Two qubits with XX coupling, and one mode with anisotropic coupling

With Pauli matrices X, Y, Z and an untruncated oscillator a, in units of a's quantum,
H = 0.25(Z₁ + Z₂) + 0.25X₁X₂ + a†a + [(0.8X₁ − 0.4iY₁ + 0.4X₂ − 0.2iY₂)a† + h.c.].
Bound the ground energy E from below, by sums of squares and by constraints on the ground state's moments.

Bounds are rounded outwards (lower ones down, upper ones up). Gaps and percentages come from the printed numbers, unless stated otherwise.

H is real and commutes with Z₁Z₂(−1)^(a†a). A Ritz state with up to 12 quanta gives E ≤ −1.29979976, which is S ≈ 0.741 below the uncoupled level at −0.559. Dropping the square A†A with A = 0.8X₁ − 0.4iY₁ + 0.4X₂ − 0.2iY₂ + a leaves −1 − 0.39Z₁ + 0.09Z₂ − 0.39X₁X₂ − 0.16Y₁Y₂, so E ≥ −1.7300, a gap of 0.58 S.

Any other squares A†A may be dropped too, if what remains acts on the qubits alone. Letting A combine a, a† and qubit operators of the same symmetry gives −1.4198, closing 72% of that gap. Further terms in A, the best pair first, with the runners-up in brackets:
Z₁a and Z₁a†: −1.3369, 91% closed (in their place, the pair with Z₁Z₂a would reach about −1.3490 and that with Y₁Y₂a −1.3637).
X₁X₂a and X₁X₂a†: −1.3137, 97% closed (in their place, the pair with iY₁X₂a would reach about −1.3137 and that with Z₂a −1.3197).
Z₁Z₂a and Z₁Z₂a†: −1.3106, 97% closed (in their place, the pair with Z₂a would reach about −1.3112 and that with Y₁Y₂a −1.3114).
Y₁Y₂a and Y₁Y₂a†: −1.3092, 98% closed (in their place, the pair with Z₂a would reach about −1.3105 and that with iX₁Y₂a −1.3105).

Pruned and rounded, such a certificate is H = R + Σ Qᵢⱼvᵢ†vⱼ, with Q positive semidefinite and given by its lower triangle:
v = (X₁, iY₁, X₂, X₁Z₂, a, a†, Z₁a, Z₁a†, X₁X₂a, X₁X₂a†),
Q = [0.607; −0.064, 0.179; 0.177, −0.082, 0.323; 0.125, 0, 0.131, 0.068; 0.092, −0.072, 0.031, 0.007, 0.042; 0.093, 0.069, −0.082, −0.007, −0.007, 0.078; −0.171, 0.107, −0.033, −0.008, −0.061, −0.001, 0.105; 0.088, 0.04, −0.068, −0.008, 0.001, 0.061, −0.014, 0.051; 0.496, −0.048, 0.405, 0.208, 0.052, −0.008, −0.086, −0.007, 0.688; −0.045, −0.053, 0.063, 0.008, 0.008, −0.052, −0.007, −0.04, 0.021, 0.036].
Expanding reproduces H's terms with oscillators, for example:
X₁a: 0.092 + 0.093 + 0.107 + 0.04 + 0.405 + 0.063 = 0.8
iY₁a: 0.171 + 0.088 + 0.072 + 0.069 = 0.4
X₂a: 0.496 − 0.045 + 0.031 − 0.082 = 0.4
iY₂a: 0.208 − 0.008 = 0.2
a†a: 0.042 + 0.078 + 0.105 + 0.051 + 0.688 + 0.036 = 1
X₁Z₂a: 0.007 − 0.007 = 0
iY₁Z₂a: 0.008 − 0.008 = 0
Z₁X₂a: 0.048 + 0.053 − 0.033 − 0.068 = 0
a²: −0.007 − 0.014 + 0.021 = 0
Z₁a²: 0.001 − 0.001 = 0
What remains is R = −1.342, so E ≥ −1.342. This short version closes 90% of the first gap.

Allowing every A that is linear in the oscillator is the same as minimizing ⟨H⟩ over moments of degree 2 with all ⟨A†A⟩ ≥ 0, and gives −1.3083. An eigenstate also has ⟨[H, O]⟩ = 0, which that optimum violates. Of the most violated cases, these four gain most, with shares from unrounded bounds:
[H, X₁a] = −0.8 − 0.4Z₁ − 0.4X₁X₂ + 0.2iX₁Y₂ − X₁a + 0.5iY₁a + 0.8(Z₁a² − Z₁a†a) has the mean 0.11. Imposed alone, it closes 39% of what is left.
[H, X₁Z₂a] = −0.8Z₂ + 0.2X₁X₂ − 0.4iX₁Y₂ − 0.4Z₁Z₂ − 0.5iY₂a − X₁Z₂a + 0.5iY₁Z₂a − 0.4(X₁X₂a² − X₁X₂a†a) − 0.8i(X₁Y₂a² + X₁Y₂a†a) + 0.8(Z₁Z₂a² − Z₁Z₂a†a) has the mean −0.18. Imposed alone, it closes 39% of what is left.
[H, Z₁X₂a] = −0.4Z₁ + 0.4X₁X₂ − 0.8iY₁X₂ − 0.2Z₁Z₂ − 0.5iY₁a − Z₁X₂a + 0.5iZ₁Y₂a − 0.8(X₁X₂a² − X₁X₂a†a) − 1.6i(Y₁X₂a² + Y₁X₂a†a) + 0.4(Z₁Z₂a² − Z₁Z₂a†a) has the mean 0.14. Imposed alone, it closes 21% of what is left.
[H, iY₂a] = −0.2 − 0.4Z₂ − 0.8iX₁Y₂ − 0.4Y₁Y₂ + 0.5X₂a − iY₂a − 0.5X₁Z₂a − 0.8(Z₂a² + Z₂a†a) has the mean 0.14. Imposed alone, it closes 12% of what is left.
A ground state has ⟨O†[H, O]⟩ ≥ 0 as well, since O cannot lower its energy. One case limits the fourth moment:
O = a²: ⟨1.6X₁a†²a − 0.8iY₁a†²a + 0.8X₂a†²a − 0.4iY₂a†²a + 2a†²a²⟩ ≤ 0.

In the table O runs over the products whose commutator fits the degree, and ⟨Oᵢ†[H, Oⱼ]⟩ is a positive matrix.
constraints | moments | lower bound | gap/S | time
degree 2: squares | 27 | −1.3083 | 0.011 | 20 ms
and [H, O] | 27 | −1.3031 | 0.0045 | 20 ms
and O†[H, O] | 27 | −1.3030 | 0.0043 | 40 ms
degree 4: squares alone | 65 | −1.3083 | 0.011 | 60 ms
and O†[H, O] for O = a² | 65 | −1.30015 | 4.7e-4 | 30 ms
and [H, O] | 65 | −1.29998 | 2.4e-4 | 40 ms
and O†[H, O] | 65 | −1.29979977* | 1.3e-8 | 0.2 s
*Proved, but the solver was too inaccurate to tell whether these constraints give more.
Squares of degree 4 alone gain nothing, as their quartic terms cannot cancel. The solver's residuals are bounded with the ground state's ‖aᵏψ‖ ≤ 1.8ᵏ, which follows from taking those powers for O. Maximizing ⟨H⟩ under the last row's constraints gives E ≤ −1.2973 with no trial state.

With ⟨H⟩ held below the Ritz bound, the sixth row encloses these moments of the equal mixture of ground states:
moment | first row's optimum (uncertified) | proved
⟨Z₁⟩ | −0.051 | [−0.010, −0.007]
⟨Z₂⟩ | −0.375 | [−0.16, −0.14]
⟨X₁X₂⟩ | 0.871 | [0.894, 0.899]
⟨X₁a⟩ | −1.114 | [−1.124, −1.119]
⟨iY₁a⟩ | −0.133 | [−0.178, −0.173]
⟨X₂a⟩ | −1.007 | [−1.098, −1.092]
⟨iY₂a⟩ | −0.077 | [−0.18, −0.16]
⟨a²⟩ | 1.226 | [1.228, 1.235]
⟨a†a⟩ | 1.306 | [1.387, 1.397]